Building the Kantorovich potential of five electrons on 11 sites of a triangular lattice

A finite lattice model has five electrons, at most one per site. Along two unit vectors at 60°, the sites are A (2,0), B (3,0), C (4,0), D (1,1), E (2,1), F (3,1), G (0,2), H (1,2), J (2,2), K (3,2), L (0,3):

    A B C
   D E F
  G H J K
   L

The Coulomb pair energy 60/r is rounded to w = 60, 35, 30, 23, 20, 17, 17 at squared distances r² = 1, 3, 4, 7, 9, 12, 13. The mean occupations are ρ = A 0.4, B 0.6, C 0.9, D 0.3, E 0.9, F 0.6, G 0.2, H 0.3, J 0.4, K 0.3, L 0.1. A plan is a mixture of configurations (lists of occupied sites) with these means, and V is the least mean repulsion of any plan. No quantum state with these occupations has less.

The pair energies are
   B  C  D  E  F  G  H  J  K  L
A 60 30 60 60 35 30 35 30 23 23
B    60 35 60 60 23 30 35 30 20
C       23 35 60 17 23 30 35 17
D          60 30 60 60 35 23 35
E             60 35 60 60 35 30
F                23 35 60 60 23
G                   60 30 20 60
H                      60 30 60
J                         60 35
K                            23

Given any potential u on the sites, call a configuration's repulsion minus its sum of u its net energy. If c is the lowest of the 462 net energies, averaging gives V ≥ c + Σ u_i ρ_i. Start from the Fermi–Amaldi potential, 4/5 of Σ_{j≠i} w_ij ρ_j, rounded: u = A 155, B 174, C 126, D 154, E 166, F 181, G 117, H 157, J 165, K 138, L 111. The lowest is BDFKL, with c = 339 − 174 − 154 − 181 − 138 − 111 = −419, so V ≥ −419 + 773 = 354.

If every lowest configuration has at most k electrons in a set S, but ρ(S) > k, raising u on S by δ gains δ(ρ(S) − k), until a fuller configuration ties. Each step scans many sets for an S with a large gain. It lists the configurations that are lowest, then one that ties with them soonest and its present net energy.
1. S = BCEF has ρ = 3 but gets 2 from BDFKL. BCDFL has 3 there, at 363 − 174 − 126 − 154 − 181 − 111 = −383, so δ = 36. Now u = (155, 210, 162, 154, 202, 217, 117, 157, 165, 138, 111), c = −491, V ≥ 390.
2. S = ACEHJ has ρ = 2.9 but gets at most 1 from BCDFL, BDFKL. BCDFH has 2 there, at 416 − 210 − 162 − 154 − 217 − 157 = −484, so δ = 7. Now u = (162, 210, 169, 154, 209, 217, 117, 164, 172, 138, 111), c = −498, V ≥ 403.3.
3. S = ADEGHJK has ρ = 2.8 but gets at most 2 from BCDFH, BCDFL. ABFHK has 3 there, at 398 − 162 − 210 − 217 − 164 − 138 = −493, so δ = 5. Now u = (167, 210, 169, 159, 214, 217, 122, 169, 177, 143, 111), c = −508, V ≥ 407.3.
4. S = ADEJK has ρ = 2.3 but gets at most 2 from ABFHK, BCDFH, BCEGK. BCDEK has 3 there, at 396 − 210 − 169 − 159 − 214 − 143 = −499, so δ = 9. Now u = (176, 210, 169, 168, 223, 217, 122, 169, 186, 152, 111), c = −526, V ≥ 410.
5. S = EFJK has ρ = 2.2 but gets 2 from ABFHK, BCDEK, BCEGK. BEFGK has 3 there, at 406 − 210 − 223 − 217 − 122 − 152 = −518, so δ = 8. Now u = (176, 210, 169, 168, 231, 225, 122, 169, 194, 160, 111), c = −542, V ≥ 411.6.
6. S = CEF has ρ = 2.4 but gets at most 2 from ABFHK, BCDEK, BCEGK, BEFGK. ACEFL has 3 there, at 373 − 176 − 169 − 231 − 225 − 111 = −539, so δ = 3. Now u = (176, 210, 172, 168, 234, 228, 122, 169, 194, 160, 111), c = −548, V ≥ 412.8.
7. S = BCFHJ has ρ = 2.8 but gets 2 from ACEFL, BCDEK, BCEGK, BEFGK. ACFGJ has 3 there, at 345 − 176 − 172 − 228 − 122 − 194 = −547, so δ = 1. Now u = (176, 211, 173, 168, 234, 229, 122, 170, 195, 160, 111), c = −550, V ≥ 413.6.
8. S = DEFHJ has ρ = 2.5 but gets at most 2 from ACEFL, ACFGJ, BCDEK, BCEGJ, BCEGK, BCEHK, BEFGK. ACEFH has 3 there, at 433 − 176 − 173 − 234 − 229 − 170 = −549, so δ = 1. Now u = (176, 211, 173, 169, 235, 230, 122, 171, 196, 160, 111), c = −552, V ≥ 414.1.
9. S = CEFJK has ρ = 3.1 but gets 3 from ACEFH, ACEFL, ACFGJ, BCDEK, BCEGJ, BCEHK, BDEFK, BEFGK. ACEFJ has 4 there, at 460 − 176 − 173 − 235 − 230 − 196 = −550, so δ = 2. Now u = (176, 211, 175, 169, 237, 232, 122, 171, 198, 162, 111), c = −558, V ≥ 414.3.
10. S = BCF has ρ = 2.1 but gets 2 from ACEFH, ACEFJ, ACEFL, ACFGJ, BCDEK, BCEGJ, BCEHK, BDEFK, BEFGK, CDEFJ. BCDFJ has 3 there, at 428 − 211 − 175 − 169 − 232 − 198 = −557, so δ = 1. Now u = (176, 212, 176, 169, 237, 233, 122, 171, 198, 162, 111), c = −560, V ≥ 414.4.

The lowest configurations can now be mixed into ρ, and such a plan attains the bound:
probability | configuration | repulsion | sum of u
0.2 | ACEFH | 30 + 60 + 35 + 35 + 35 + 60 + 23 + 60 + 60 + 35 = 433 | 993
0.2 | BCEGJ | 60 + 60 + 23 + 35 + 35 + 17 + 30 + 35 + 60 + 30 = 385 | 945
0.1 | ACEFJ | 30 + 60 + 35 + 30 + 35 + 60 + 30 + 60 + 60 + 60 = 460 | 1020
0.1 | ACEFL | 30 + 60 + 35 + 23 + 35 + 60 + 17 + 60 + 30 + 23 = 373 | 933
0.1 | BCDEK | 60 + 35 + 60 + 30 + 23 + 35 + 35 + 60 + 23 + 35 = 396 | 956
0.1 | BCDFJ | 60 + 35 + 60 + 35 + 23 + 60 + 30 + 30 + 35 + 60 = 428 | 988
0.1 | BCEHK | 60 + 60 + 30 + 30 + 35 + 23 + 35 + 60 + 35 + 30 = 398 | 958
0.1 | BDEFK | 35 + 60 + 60 + 30 + 60 + 30 + 23 + 60 + 35 + 60 = 453 | 1013
Hence V = 0.2·433 + 0.2·385 + 0.1·460 + 0.1·373 + 0.1·396 + 0.1·428 + 0.1·398 + 0.1·453 = 414.4, which is 68.55 below the mean field, Σ_{i<j} w_ij ρ_i ρ_j = 482.95. Relative to that 68.55, the gap was 88% initially, 16% after step 2, 4.1% after step 5, 0.44% after step 8 and 0.15% after step 9.

Other starting points would have given:
trial potential | u, rounded | lowest | V ≥ | gap
zero | 0, 0, 0, 0, 0, 0, 0, 0, 0, 0, 0 | ACGKL | 278 | 199%
the Hartree potential Σ_{j≠i} w_ij ρ_j | 194, 217, 157, 192, 208, 226, 146, 197, 206, 172, 139 | BDFJL | 353.7 | 89%
the potential of ρ less the one unit of charge nearest the site (its own first) | 158, 193, 151, 150, 202, 202, 101, 155, 170, 130, 95 | BDFJL | 404.1 | 15%